Entropy of a five-colour plaquette model on the square lattice

Each site of the infinite square lattice has one of the colours a, b, c, d, e. Counting the distinct colours in it, each 2×2 block has Boltzmann weight 1 with two colours or four colours; and is otherwise forbidden. Bound κ = lim Z^(1/N), where Z sums these weights on a rectangle of N sites with free boundaries. The entropy per site is ln κ.

Bounds are rounded outwards (lower ones down, upper ones up). Gaps and percentages come from the printed numbers.

Let λₙ and μₙ be the growth factors of Z per row on an open strip and on a cylinder, with rows of n sites. Building Z column by column instead uses a matrix S that is symmetric, because the weights are mirror symmetric. Rayleigh's principle for S, with half of a strip as trial vector, gives κ^(n−m) ≥ λₙ/λₘ for odd m < n, and tr Sⁿ gives κⁿ ≤ μₙ for even n (Calkin–Wilf).

Each growth factor is the top eigenvalue of a transfer matrix T. Rows equivalent under spatial symmetry or any permutation of the states form one class. Entry (i, j) sums the weights of all rows of class j that can follow one of class i. Rows that are forbidden, or that nothing can follow, are left out.

Strip of 1, on a alone: λ₁ = 5.
Strip of 2, on aa, ab: T = [4 8; 2 8], so λ₂ = 6 + 2√5 ≈ 10.472. Closing it changes nothing, so μ₂ = λ₂.
Strip of 3, on aaa, aab, aba, abc: T = [4 8 8 12; 1 12 2 9; 2 4 8 6; 1 6 2 11] has the characteristic factor x³ − 31x² + 206x − 224, so λ₃ ≈ 22.160.
Cylinder of 3, on aaa, aab, abc: T = [4 12 0; 1 11 0; 0 0 7] has the characteristic factor x² − 15x + 32, so μ₃ = (15 + √97)/2 ≈ 12.424.
Strip of 4, on aaaa, aaab, aaba, aabb, aabc, abab, abac, abba, abbc, abca, abcd: T = [4 8 8 0 24 8 24 4 0 0 0; 1 8 6 4 6 2 12 1 6 6 12; 1 6 9 1 9 2 9 2 3 0 6; 0 8 2 7 12 2 6 2 6 3 12; 1 2 3 2 15 0 5 2 7 5 6; 2 4 4 2 0 8 12 2 0 6 0; 1 4 3 1 5 2 13 0 3 2 6; 1 2 4 2 12 2 0 7 6 0 12; 0 4 2 2 14 0 6 2 10 4 4; 0 4 0 1 10 2 4 0 4 7 8; 0 4 2 2 6 0 6 2 2 4 12] maps (25, 20, 15, 19, 15, 12, 12, 15, 15, 12, 12) to (1184, 930, 713, 899, 700, 570, 565, 706, 706, 561, 562), so 930/20 ≤ λ₄ ≤ 713/15. Numerically, λ₄ ≈ 46.925.
Cylinder of 4, on aaaa, aaab, aabb, aabc, abab, abac, abcd: T = [4 16 0 0 8 24 0; 1 14 2 0 2 9 6; 0 4 9 0 2 0 12; 0 0 0 20 0 0 0; 2 8 4 0 8 12 0; 1 6 0 0 2 11 2; 0 4 4 0 0 2 8] has the characteristic factor x⁵ − 50x⁴ + 745x³ − 3560x² + 2912x − 192, so μ₄ ≈ 27.432.

Each eigenvalue lies between a Rayleigh quotient and the largest ratio (Tv)ᵢ/vᵢ of a positive vector (Collatz–Wielandt), and what follows uses those enclosures unrounded, or the exact values. The table takes the best m, and gives the least gap so far in ln κ over the entropy, Δ ≈ 0.751 per site. The time at n = 5 includes finding μ₅.
n | m | κ ≥ | κ ≤ | gap/Δ | time
2 | 1 | 2.0944 | 3.2361 | 58% | <0.01 s
3 | 1 | 2.1052 | – | 57% | <0.01 s
4 | 3 | 2.1175 | 2.2886 | 10% | 0.02 s
5 | 3 | 2.1176 | – | 10% | 0.07 s
6 | 5 | 2.1178 | 2.1430 | 1.6% | 0.4 s
7 | 5 | 2.1178 | – | 1.6% | 0.4 s
8 | 7 | 2.1178 | 2.1217 | 0.24% | 22 s

Altogether 0.7503 ≤ ln κ ≤ 0.7523. Averaging each interaction independently, like Pauling, gives κ ≈ 5 × 52/125 = 2.0800, whose logarithm lies 2.4% of Δ below the lower bound.